He⁺ in a spherical cavity with a harmonic potential: Temple and Lehmann bounds

In atomic units, H = −½∇² − 2/r + 0.00125r² acts in the 3D continuum region r < 6, with ψ = 0 at r = 6. Enclose E, the lowest level with ℓ = 3. Levels are counted within that sector.

Bounds, including intermediate ones, are rounded outwards (lower ones down, upper ones up). Gaps and percentages come from the printed numbers.

If E < ρ ≤ E₂, the second level, then (H − E)(H − ρ) ≥ 0. That gives Temple's E ≥ ⟨H⟩ − variance/(ρ − ⟨H⟩) whenever ⟨H⟩ < ρ. The term 0.00125r² is at least 0. Removing the wall at r = 6 lowers every level, to the Coulomb level n = 3 + 2 = 5, so E₂ ≥ −2²/(2·5²) = −0.08000. A share 0.29 of the kinetic energy holds −2/r above its level n = 4, −0.125/0.29. The other 0.71 sees the empty cavity, whose second level exceeds 1.507, so E₂ ≥ 0.71·1.507 − 0.125/0.29 ≥ 0.6389. The tangent 2/r ≤ 3/r² + 1/3 turns the empty cavity's Bessel order 7/2 into 5/2. That function's second positive zero exceeds 9.095, so E₂ ≥ 9.095²/72 − 1/3 ≥ 0.8155. Rounding down, take ρ = 0.81.

Put r = 6x and write the radial function as r³ f(x). On 0 < x < 1,
  Hf = [−25x f″ − 200f′ − (600 − 81x³)f]/(1800x).
The measure is x⁸ dx, and f needs f(1) = 0. The first three basis functions are
  f₁ = 1 − x,  Hf₁ = −(2/9)/x + 1/3 + (9/200)x² − (9/200)x³
  f₂ = x − x²,  Hf₂ = −(1/9)/x − 1/12 + (1/3)x + (9/200)x³ − (9/200)x⁴
  f₃ = x² − x³,  Hf₃ = −1/4 + (1/12)x + (1/3)x² + (9/200)x⁴ − (9/200)x⁵
i, j | ⟨fᵢ, fⱼ⟩ | ⟨fᵢ, Hfⱼ⟩ | ⟨Hfᵢ, Hfⱼ⟩
1, 1 | 1/495 | 3103/4633200 | ≈9.28772277e-4
1, 2 | 1/660 | 39073/64864800 | ≈0.00105065257
2, 2 | 1/858 | 22949/40540500 | ≈0.00120708337
1, 3 | 1/858 | 4847/9009000 | ≈0.00113948892
2, 3 | 1/1092 | 25087/48048000 | ≈0.00132552591
3, 3 | 1/1365 | 605027/1225224000 | ≈0.00147199844

Alone, f₁ has ⟨H⟩ = 3103/9360 ≈ 0.332 and variance 0.3498. Subtracting 0.3498/0.478 ≈ 0.732 gives E ≥ −0.400.
The 2×2 secular equation ε² − 1.67809ε + 0.276265 ≈ 0 has roots 0.18504 and 1.4931 (rounded up), so E ≤ 0.18504. Lehmann's vector, which maximizes the Temple bound, is near
  f = 5f₁ − 4f₂ = 5 − 9x + 4x²,
  Hf = −(2/3)/x + 2 − (4/3)x + (9/40)x² − (81/200)x³ + (9/50)x⁴,
with ⟨H⟩ = 30729/154000 ≈ 0.1995 and variance 0.01945. Subtracting 0.01945/0.6105 ≈ 0.0319 gives E ≥ 0.1676.
The 3×3 secular equation ε³ − 4.52286ε² + 3.90871ε − 0.550147 ≈ 0 has roots 0.17471, 0.91808 and 3.4301 (rounded up), so E ≤ 0.17471. Lehmann's vector is near
  f = 12f₁ − 18f₂ + 7f₃ = 12 − 30x + 25x² − 7x³,
  Hf = −(2/3)/x + 15/4 − (65/12)x + (431/150)x² − (27/20)x³ + (9/8)x⁴ − (63/200)x⁵,
with ⟨H⟩ ≈ 0.17642 and variance 0.001442. Subtracting 0.001442/0.6336 ≈ 0.00228 gives E ≥ 0.17414.

More polynomials close the gap, which is given relative to Δ = E₂ − E ≈ 0.714:
functions | Ritz upper | Temple with Ritz's vector | Lehmann lower | gap/Δ | seconds
1 | 0.34 | −0.40 | −0.40 | 1.0 | 0.001
2 | 0.186 | 0.115 | 0.169 | 0.024 | 0.002
3 | 0.17471 | 0.17161 | 0.17418 | 7.4e-4 | 0.003
4 | 0.1744887 | 0.1744852 | 0.1744875 | 1.7e-6 | 0.005
6 | 0.1744885624 | 0.1744885534 | 0.1744885596 | 3.9e-9 | 0.007

The lower bound that each floor gives, with three functions (the last is min Hψ/ψ for a polynomial with one node):
floor | ρ | Lehmann
free atom | −0.08 | no bound
shared kinetic energy | 0.6389 | 0.173654
inverse-square tangent | 0.8155 | 0.174197
local energy | 0.888 | 0.174471
At ρ = 0.81, raising the lower bound from 0.17418 to 0.1744885596 closes 58% of the 3-function gap.

Local-energy bounds on the same level with ∂ψ/∂r = −σψ at r = 6:
σ | lower | upper
0 | −0.09376 | −0.09375
0.2 | −0.03788 | −0.03787
2 | 0.11355 | 0.11356
∞ (ψ = 0) | 0.17448 | 0.17449
The level crosses zero between σ = 0.2 and 2.